Sturmian bounds for HeH₅⁶⁺ as a piece of the face-centred cubic lattice

Nuclei 1–6, of charges 1, 1, 1, 1, 1, 2, are fixed at (0,1,0), (0,1,2), (1,0,0), (1,0,2), (1,1,1) and (2,2,1), in units of 1.5/√2. An electron in ℝ³, at distances r₁, …, r₆ from them, has H = −½Δ − 1/r₁ − … − 1/r₅ − 2/r₆ in atomic units. We enclose its ground energy E.

Bounds are rounded outwards (lower ones down, upper ones up), and the ratios Mv/v up for E's lower bound and down for its upper one. Gaps and percentages of −E come from the printed bounds.

The point group C₂v makes the sites within {1–4} equivalent. The table gives the distances Rᵢⱼ, the potential of the other charges Zⱼ, and ⟨H⟩ (rounded up) in each nucleus's own 1s orbital. Distances, overlaps and matrices are shown rounded, but used unrounded.
site | to 1 | to 2 | to 3 | to 4 | to 5 | to 6 | Σ Zⱼ/Rᵢⱼ | 1s energy
1 | 0 | 2.12 | 1.5 | 2.60 | 1.5 | 2.60 | 2.96 | −3.24
5 | 1.5 | 1.5 | 1.5 | 1.5 | 0 | 1.5 | 4.00 | −4.00
6 | 2.60 | 2.60 | 2.60 | 2.60 | 1.5 | 0 | 2.21 | −4.19
Site 6 gives E ≤ −4.19, and merging all 7 units of charge gives E ≥ −24.5.

In the inner product of −½Δ + k²/2, k/rᵢ = Σₙ Pᵢₙ/n, where Pᵢₙ projects on the n² Sturmians of shell n about site i (hydrogen orbitals, all with exponent k). So H ≥ −k²/2 exactly when K = Σ ZᵢPᵢₙ/n is at most k (Birman–Schwinger). Past shell N, replacing 1/n by 1/(N+1) raises K and gives a lower bound on E, while replacing it by 0 gives an upper bound. As Σₙ Pᵢₙ = 1, either leaves a finite matrix.

For N = 1, K ≤ 3.5 + ½Σ ZᵢPᵢ₁, and that sum's nonzero eigenvalues are those of Mᵢⱼ = S(Rᵢⱼ)Zⱼ, with the overlap S(R) = (1+kR)e^(−kR). For a positive v, the top one lies between the least and greatest (Mv)ᵢ/vᵢ (Collatz–Wielandt). At k = 4.6, S(1.5) = 0.0080, S(2.12) = 0.00062 and the rest are under 0.0005. With v = 1 the greatest ratio is 2.009. So K ≤ 3.5 + 2.009/2 ≤ 4.6, and E ≥ −10.58.
For the upper bound, K ≥ Σ ZᵢPᵢ₁. At k = 2.05, S(1.5) = 0.188, S(2.12) = 0.069 and S(2.60) = 0.031. Here are M, with its columns summed over equivalent sites, and a v:
M | 1–4 | 5 | 6 | v | Mv/v
1 | 1.288 | 0.188 | 0.062 | 0 | –
5 | 0.753 | 1 | 0.376 | 1 | 2.129
6 | 0.123 | 0.188 | 2 | 3 | 2.062
So K reaches 2.062 ≥ 2.05, and E ≤ −2.10125.

More shells, with k tuned, give these bounds in interval arithmetic. Only functions invariant under C₂v are needed, as the ground state is positive.
N | functions | tail 7/(N+1) | lower | upper | gap/(−E) | time
1 | 3 | 7/2 | −10.2 | −2.1 | 180% | 20 ms
2 | 11 | 7/3 | −6.74 | −2.86 | 86% | 10 ms
3 | 28 | 7/4 | −5.39 | −3.70 | 38% | 10 ms
4 | 56 | 7/5 | −4.83 | −4.23 | 13% | 20 ms
6 | 159 | 1 | −4.58 | −4.42 | 3.6% | 40 ms
8 | 344 | 7/9 | −4.535 | −4.463 | 1.6% | 90 ms
12 | 1056 | 7/13 | −4.514 | −4.488 | 0.58% | 1.2 s
15 | 1984 | 7/16 | −4.509 | −4.495 | 0.31% | 4.4 s
From N = 8 to 15 the gap falls like N^−2.6. The upper bound passes site 6's −4.19 by N = 4. An uncertified Ritz calculation in 303 Gaussians gives −4.503.

A cut only misprices the weight beyond it. Here, uncertified, are the N = 15 trial state's weights ⟨Pᵢₙ⟩ in percent, the Gaussians' ⟨1/rᵢ⟩ = −∂E/∂Zᵢ, and the same derivative of the N = 2 lower bound.
site | n=1 | 2 | 3 | 4 | 5 | 6 | n>6 | ⟨1/rᵢ⟩ | at N=2
1 | 2.9 | 11.0 | 24.6 | 27.4 | 15.1 | 6.2 | 12.8 | 0.553 | 1.21
5 | 32.6 | 32.0 | 18.1 | 9.4 | 2.3 | 1.7 | 3.9 | 1.11 | 1.23
6 | 43.0 | 20.0 | 17.9 | 13.5 | 4.4 | 0.4 | 0.8 | 1.26 | 3.64
So ⟨−½Δ⟩ ≈ −4.503 + 4×0.553 + 1.11 + 2×1.26 ≈ 1.3. Cutting only some sites from 8 shells to 2 drops the lower bound from −4.535 to −6.274 for {1–4} (39% of −E), −4.641 for {6} (2.4%) and −4.622 for {5} (1.9%).

Multiplying every length by t, at N = 8, with the nuclear repulsion U ≥ 10.12/t:
t | E | gap/(−E) | E + U at least
0.25 | [−11.4660, −11.4561] | 0.086% | 29.0
0.5 | [−7.393, −7.375] | 0.24% | 12.8
0.75 | [−5.552, −5.519] | 0.60% | 7.94
1 | [−4.535, −4.463] | 1.6% | 5.58
1.25 | [−3.97, −3.79] | 4.7% | 4.12
1.5 | [−3.67, −3.34] | 9.9% | 3.07
2 | [−3.41, −2.78] | 23% | 1.65
E rises with t (Lieb–Simon), so each row's lower bound holds out to the next, starting from −24.5 at t = 0. That keeps E + U above He⁺'s −2 for all t ≤ 2.